Rydberg blockade on a 13-site patch of the square lattice, at detuning Δ = 0

13 atoms sit on a square grid of spacing 1 (dots are empty):
  .  .  1  2
  3  4  5  .
  6  7  8  .
  9 10 11  .
  .  . 12 13
A radius of 1.2 blockades 16 pairs: 1–2, 1–5, 3–4, 3–6, 4–5, 4–7, 5–8, 6–7, 6–9, 7–8, 7–10, 8–11, 9–10, 10–11, 11–12, 12–13. No such pair may be doubly excited. In units of half the Rabi frequency, H = −Σ σˣᵢ − Δk on the allowed configurations, where k counts excited atoms and Δ = 0. Bound the lowest energy E₀.

Bounds, including those on Hψ/ψ, ⟨k⟩ and the cliques' levels, are rounded outwards (lower ones down, upper ones up). Widths come from the printed bounds.

Keeping the blockade only inside the cliques {1,2}, {3,4}, {5,8}, {6,9}, {7}, {10,11}, {12,13} enlarges the space, which can only lower the energy. Each clique is then a superatom whose drive grows as √size, with lowest level −√2 > −1.415 and −√1 = −1, so E₀ ≥ −6×1.415 − 1 = −9.49.

Off-diagonal elements are ≤ 0, so E₀ ≥ min Hψ/ψ for any ψ > 0 (Barta). The N(k) configurations with k excitations leave at most F(k) atoms free to be excited. Take ψ = 0.73ᵏ. Then Hψ/ψ (last column) is lowest for an excited set that leaves the most free:
k | N | such a set | its free atoms | F | −k/0.73 − 0.73F ≥
0 | 1 | {} | {1…13} | 13 | −9.49
1 | 13 | {2} | {3…13} | 11 | −9.4
2 | 62 | {2,13} | {3…11} | 9 | −9.31
3 | 138 | {2,3,5} | {7,9…13} | 6 | −8.49
4 | 149 | {2,3,5,7} | {9,11,12,13} | 4 | −8.4
5 | 73 | {2,3,5,7,9} | {11,12,13} | 3 | −9.04
6 | 13 | {2,3,5,7,9,11} | {13} | 1 | −8.95
7 | 1 | {2,3,5,7,9,11,13} | {} | 0 | −9.59
So this ψ gives E₀ ≥ −9.59. From above, ψ = 0.65ᵏ weights the rows by N×0.4225ᵏ ≈ 1, 5.49, 11.1, 10.4, 4.75, 0.983, 0.0739, 0.00240. The unrounded weights give ⟨k⟩ ≥ 2.4638, so E₀ ≤ −(2/0.65)⟨k⟩ ≤ −7.58.

Now let ψ be any function of k. Barta gives E₀ ≥ −8.82 if every ratio r(k) = ψ(k+1)/ψ(k) has F(k)r(k) ≤ 8.82 − k/r(k−1). Rounding each down:
  r(0) = 8.82/13 → 0.678
  r(1) = (8.82 − 1/0.678)/11 → 0.667
  r(2) = (8.82 − 2/0.667)/9 → 0.646
  r(3) = (8.82 − 3/0.646)/6 → 0.696
  r(4) = (8.82 − 4/0.696)/4 → 0.768
  r(5) = (8.82 − 5/0.768)/3 → 0.769
  r(6) = (8.82 − 6/0.769)/1 → 1.017
and finally 8.82 − 7/1.017 ≈ 1.9 ≥ 0. This is a tridiagonal eigenproblem with squared off-diagonals (k+1)F(k) = 13, 22, 27, 24, 20, 18, 7. Rayleigh's upper bound replaces F(k) by its mean (k+1)N(k+1)/N(k), giving 13, 2²×62/13 ≈ 19.1, 3²×138/62 ≈ 20.0, 4²×149/138 ≈ 17.3, 5²×73/149 ≈ 12.2, 6²×13/73 ≈ 6.41, 7²×1/13 ≈ 3.77.

Or each excited atom brings its own factor:
atoms | neighbours | factor | true occupation ≈
2, 13 | 2: {1} | 0.76 | 0.34
1, 12 | 1: {2,5} | 0.65 | 0.13
3, 9 | 3: {4,6} | 0.76 | 0.29
4, 10 | 4: {3,5,7} | 0.65 | 0.13
5, 11 | 5: {1,4,8} | 0.76 | 0.21
6 | 6: {3,7,9} | 0.65 | 0.11
8 | 8: {5,7,11} | 0.65 | 0.15
7 | 7: {4,6,8,10} | 0.76 | 0.20
Of the 450 configurations, none is worse than the first of these three:
  {1,4,6,8,10,12} excited, none free: −6/0.65 ≥ −9.231
  none excited, all free: −6×0.65 − 7×0.76 ≥ −9.220
  {2,3,5,7,9,11,13} excited, none free: −7/0.76 ≥ −9.211
So E₀ ≥ −9.231, against −9.59 with one factor.

Barta's and Rayleigh's bounds, each optimized separately, with parameters counted after symmetry and widths relative to the 7.7161 that driving provably gains:
  ψ(k), from the two tridiagonal eigenvalues (7 parameters): [−8.8104, −7.5962], 16%
  a factor per excited atom (8 parameters): [−9.2196, −7.6519], 20%
  × a function of k (14 parameters): [−8.5621, −7.6626], 12%
  × a factor per free atom (21 parameters): [−7.9129, −7.7091], 2.6%
  × pair factors at distance 2 in the blockade graph (31 parameters): [−7.8447, −7.7104], 1.7%
  eigenvector (all 450 configurations): [−7.7162, −7.7161]

Eigenvectors also give E₀ ≥ −7.0921 at Δ = −0.25 and −8.4344 at 0.25. By concavity in Δ, the ground state's ⟨k⟩ lies between 4(7.7161 − 7.0921) = 2.496 and 4(8.4344 − 7.7161) = 2.8732.